Classical Heisenberg spins on the diamond lattice, with J₁, J₂, J₄ and J₅

The infinite diamond lattice has sites (0,0,0), (1,1,1), repeated with periods (2,2,0), (2,0,2) and (0,2,2), with metric R² = x² + y² + z². Each site has a classical unit vector S in three dimensions, and H = Σ J Sᵢ·Sⱼ, counting each pair once, with couplings labelled by symmetry class.

class | R² | example | pairs per site
1 | 3 | (0,0,0) to (1,1,1) | 2
2 | 8 | (0,0,0) to (2,2,0) | 6
4 | 16 | (0,0,0) to (4,0,0) | 3
5 | 19 | (0,0,0) to (3,3,1) | 6

Bound the ground-state energy per site, E₀, for (J₁, J₂, J₄, J₅) = (8, 2, 1, −1), (−10, 3, 2, 3), (−4, 2, −1, 1) and (−3, 2, −2, −2).

Decimal bounds are rounded outwards (lower ones down, upper ones up). The field that saturates the spins is rounded up, and gaps come from the printed bounds.

The Luttinger–Tisza method relaxes |S| = 1 on every site to ⟨|S|²⟩ = 1 on average. The energy is then a quadratic form in Fourier modes, so E₀ ≥ min λ(k), where λ is the lowest eigenvalue of Λ = ½ Σ J e^(ik·r), summed over the separations r from one sublattice to another. Here k·r = ux + vy + wz, and the sublattices are those of (0,0,0) and (1,1,1). The nonzero upper entries are
Λ₁₁ = Λ₂₂ = 2J₂(cos 2u cos 2v + cos 2u cos 2w + cos 2v cos 2w) + J₄(cos 4u + cos 4v + cos 4w)
Λ₁₂ = 2J₁(cos u cos v cos w − i sin u sin v sin w) + 2J₅(cos 3u cos 3v cos w − i sin 3u sin 3v sin w + cos 3u cos v cos 3w − i sin 3u sin v sin 3w + cos u cos 3v cos 3w − i sin u sin 3v sin 3w)

Symmetric points of the zone, with some exact eigenvalues, are:
k₁ = (0°, 0°, 0°): 6J₂ + 3J₄ − 2J₁ − 6J₅, 2J₁ + 6J₂ + 3J₄ + 6J₅
k₂ = (90°, 0°, 0°): 3J₄ − 2J₂ (×2)
k₃ = (90°, 45°, 0°): J₄ − 2J₂ (×2)
k₄ = (45°, 45°, 45°): −J₁ − 3J₄ − 3J₅, J₁ − 3J₄ + 3J₅

For (8, 2, 1, −1), in terms of each class's mean C = ⟨Sᵢ·Sⱼ⟩, the energy per site is E = 16C₁ + 12C₂ + 3C₄ − 6C₅ ≥ −37. A squared sum of the spins a, b, c, … of a cluster is never negative, and averaging it over the cluster's symmetry images constrains these means. Brackets give the classes of its pairs. Elaborate squares can do better than simple ones, but are listed only where they match the best bound from λ.
On the tetrahedron a (0,0,0), b (−2,2,0), c (−2,0,2), d (1,3,3) [ab, ac, bc in class 2; ad, bd, cd in 5], L₁ = ⟨|a + b + c − 2d|²⟩ = 7 + 6C₂ − 12C₅ ≥ 0.
On the centred tetrahedron a (0,0,0), b (2,2,0), c (1,1,1), d (2,0,2), e (0,2,2) [ac, bc, cd, ce in 1; ab, ad, ae, bd, be, de in 2], ⟨|a + b + 2c + d + e|²⟩ = 8 + 16C₁ + 12C₂, so L₂ = 2 + 4C₁ + 3C₂ ≥ 0.
On a (0,0,0), b (4,0,0), c (2,2,0), d (1,1,1), e (1,−1,3) [ad, cd in 1; ac, bc, de in 2; ae, bd in a further class 3, with R² = 11; ab in 4; be, ce in 5], L₃ = ⟨|a + b + c + d − e|²⟩ = 5 + 4C₁ + 2C₂ + 2C₄ − 4C₅ ≥ 0.
On the regular octahedron a (2,0,−2), b (2,−2,0), c (0,0,0), d (4,0,0), e (2,2,0), f (2,0,2) [ab, ac, ad, ae, bc, bd, bf, ce, cf, de, df, ef in 2; af, be, cd in 4], ⟨|a + b + c + d + e + f|²⟩ = 6 + 24C₂ + 6C₄, so L₄ = 1 + 4C₂ + C₄ ≥ 0. So E + 279/22 = (1/22)L₁ + (29/11)L₂ + (15/11)L₃ + (3/11)L₄ ≥ 0.
In floating point, λ = 5, −1, −3, −8 at the symmetric points. The least found is −10.0206, at k = (43.8°, 43.8°, 0°). A grid of N steps along each reciprocal period misses at most B(2π/N)²/8, where B sums bounds on Λ's second derivatives in those phases. With B = 459/8, the grids N = 8, 64, 8192 (refined only where needed, in interval arithmetic) have the least λ = −10, −10.0195, −10.02055, and so prove E₀ ≥ −14.5, −10.089, −10.0206, in 6 s.
Coplanar spins at azimuth k·r + φ on the site at r (one φ for each sublattice), with k = (43.8°, 43.8°, 0°), φ = (0°, 180°), all at polar angle 90° (as whenever none is given), have C = (−0.520938, 0.028502, −0.330995, 0.172428) and E ≤ −10.0205. So −10.0206 ≤ E₀ ≤ −10.0205. Relative to the size of the upper bound, the gaps were 269% (bonds), 27% (squares) and 0.0010% (Luttinger–Tisza, all from the grid and rounding). The lower bound used only ⟨|S|²⟩ = 1, so it holds for every mode. The uniform mode has eigenvalue 25, so at magnetization M, E ≥ −10.0206 + 35.0206M², and a field h ≥ 70.05, which adds −hM, saturates the spins.

For (−10, 3, 2, 3), E = −20C₁ + 18C₂ + 6C₄ + 18C₅ ≥ −62.
On the sites of L₂, ⟨|a + b − 2c + d + e|²⟩ = 8 − 16C₁ + 12C₂, so L₅ = 2 − 4C₁ + 3C₂ ≥ 0.
On the sites of L₃, L₆ = ⟨|a + b + c − d + e|²⟩ = 5 − 4C₁ + 2C₂ + 2C₄ + 4C₅ ≥ 0.
On the sites of L₁, L₇ = ⟨|a + b + c + 2d|²⟩ = 7 + 6C₂ + 12C₅ ≥ 0. So E + 503/22 = (6/11)L₄ + (25/11)L₅ + (30/11)L₆ + (13/22)L₇ ≥ 0.
Here λ = 22, 0, −4, −7 at the symmetric points. The least found is −16.0101, at k = (60.6°, 4.7°, 0°). With B = 963/8, the grids N = 8, 64, 512 have the least λ = −15.7264, −16.0098, −16.0100, and so prove E₀ ≥ −25.1, −16.16, −16.0123, in 7 s.
Coplanar spins with k = (60.6°, 4.7°, 0°), φ = (0°, 0°) have C = (0.489253, −0.014175, 0.494451, −0.496475) and E ≤ −16.0100. So −16.0123 ≤ E₀ ≤ −16.0100. The gaps were 287% (bonds), 43% (squares) and 0.014% (Luttinger–Tisza, all from the grid and rounding).

For (−4, 2, −1, 1), E = −8C₁ + 12C₂ − 3C₄ + 6C₅ ≥ −29.
On a (1,3,−1), b (0,0,0), c (4,0,0), d (2,2,0), e (1,1,1) [ad, be, de in 1; ae, bd, cd in 2; ab, ce in 3; bc in 4; ac in 5], L₈ = ⟨|a − b + c − d + e|²⟩ = 5 − 6C₁ + 2C₂ − 2C₄ + 2C₅ ≥ 0.
On the sites of L₂, L₉ = ⟨|a + b − c + d + e|²⟩ = 5 − 8C₁ + 12C₂ ≥ 0.
On the sites of L₁, ⟨|a + b + c + d|²⟩ = 4 + 6C₂ + 6C₅, so L₁₀ = 2 + 3C₂ + 3C₅ ≥ 0. So E + 191/18 = (2/3)L₈ + (1/2)L₉ + (14/9)L₁₀ + (5/3)(1 − C₄) ≥ 0.
Here λ = 7, −7, −5, 2 at the symmetric points. The least found is −9.8730, at k = (72.4°, 0°, 0°). With B = 423/8, the grids N = 8, 64, 8192 have the least λ = −9.6485, −9.8682, −9.87295, and so prove E₀ ≥ −13.8, −9.932, −9.8730, in 0.5 s.
Coplanar spins with k = (72.4°, 0°, 0°), φ = (0°, 0°) have C = (0.30237, −0.21143, 0.77848, −0.43023) and E ≤ −9.8729. So −9.8730 ≤ E₀ ≤ −9.8729. The gaps were 194% (bonds), 7.5% (squares) and 0.0010% (Luttinger–Tisza, all from the grid and rounding).

For (−3, 2, −2, −2), E = −6C₁ + 12C₂ − 6C₄ − 12C₅ ≥ −36.
On a (1,−1,−1), b (0,0,0), c (−2,2,0), d (−2,0,2), e (0,2,2) [ab in 1; bc, bd, be, cd, ce, de in 2; ac, ad, ae in 5], ⟨|b + c + d + e − 2a|²⟩ = 8 − 4C₁ + 12C₂ − 12C₅, so L₁₁ = 2 − C₁ + 3C₂ − 3C₅ ≥ 0.
On the parallelogram a (0,0,0), b (2,2,0), c (−1,−1,1), d (1,1,1) [ac, ad, bd in 1; ab, cd in 2; bc in 5], ⟨|a + b − c − d|²⟩ = 4 − 6C₁ + 4C₂ − 2C₅, so L₁₂ = 2 − 3C₁ + 2C₂ − C₅ ≥ 0. So E + 91/6 = (1/6)L₁ + 3L₁₁ + L₁₂ + 6(1 − C₄) ≥ 0.
Here λ = −12, −10, −6, −3 at the symmetric points. The least found is −12, at k₁. With B = 657/8, the grids N = 8, 64, 8192 each have the least λ = −12, and so prove E₀ ≥ −18.4, −12.099, −12.0001, in 0.2 s.
Collinear spins with k = (0°, 0°, 0°), φ = (0°, 0°) have C = (1, 1, 1, 1) and E = −12. So −12.0001 ≤ E₀ ≤ −12. The gaps were 200% (bonds), 26% (squares) and 0.00083% (Luttinger–Tisza, all from the grid and rounding).